Anticommutation bounds for the Kitaev model on a ring of 9

With Pauli matrices X, Y, Z on 9 sites, H is the sum of
−XᵢXⱼ on i–j = 1–2, 5–6, 7–8
−2YᵢYⱼ on i–j = 2–3, 4–5, 8–9
−ZᵢZⱼ on i–j = 1–9, 3–4, 6–7
Bound its lowest eigenvalue E₀.

Bounds are rounded outwards (lower ones down, upper ones up). Percentages come from the printed bounds.

The 9 terms alone give E₀ ≥ −6×1 − 3×2 = −12. If strings P anticommute in pairs, (Σ cP)² = Σ c². Split H into such groups, and add up their minima:
  −X₁X₂ − 2Y₂Y₃ ≥ −√5
  −X₅X₆ ≥ −1
  −X₇X₈ − Z₆Z₇ ≥ −√2
  −2Y₄Y₅ − Z₃Z₄ ≥ −√5
  −2Y₈Y₉ − Z₁Z₉ ≥ −√5
So E₀ ≥ −3×√5 − 1 − √2 ≥ −9.123.

Halving some terms between two groups does better:
  −X₁X₂ − 2Y₂Y₃ ≥ −√5
  −X₅X₆ − Z₆Z₇ ≥ −√2
  −X₇X₈ − Y₈Y₉ ≥ −√2
  −2Y₄Y₅ − Z₃Z₄ ≥ −√5
  −Y₈Y₉ − Z₁Z₉ ≥ −√2
So E₀ ≥ −2×√5 − 3×√2 ≥ −8.715.

From above, take a stabilizer state with Y₂Y₃ = Y₄Y₅ = Y₈Y₉ = Z₆Z₇ = +1. The other 5 terms average 0, as each anticommutes with one of these (X₁X₂ with Y₂Y₃, X₅X₆ with Y₄Y₅, X₇X₈ with Y₈Y₉, Z₁Z₉ with Y₈Y₉, Z₃Z₄ with Y₂Y₃). So E₀ ≤ −3×2 − 1 = −7.

Diagonalization certifies −7.98345 ≤ E₀ ≤ −7.98344. Relative to that upper bound, the groups are 9.2% off and the stabilizer state 12%. A moment bound minimizes ⟨H⟩ requiring only ⟨O†O⟩ ≥ 0, for O in the span of 1 and:
  the 27 single Paulis (9 moments after symmetry): no gain over −12
  the 9 terms, knowing only which anticommute (Lovász): E₀ ≥ −8.550, 7.1% off
  the terms, with their true products (36 moments): E₀ ≥ −8.550, 7.1% off
  + all strings on a site or bond (45 moments): E₀ ≥ −8.550, 7.1% off
  + products of touching terms (63 moments): E₀ ≥ −8.112, 1.6% off
  + products of any two terms (138 moments): E₀ ≥ −7.996, 0.16% off

Uncertified means of each type of term:
term | Lovász | last relaxation | a ground state
XX | 0.557 | 0.417 | 0.405
YY | 0.825 | 0.856 | 0.861
ZZ | 0.643 | 0.536 | 0.534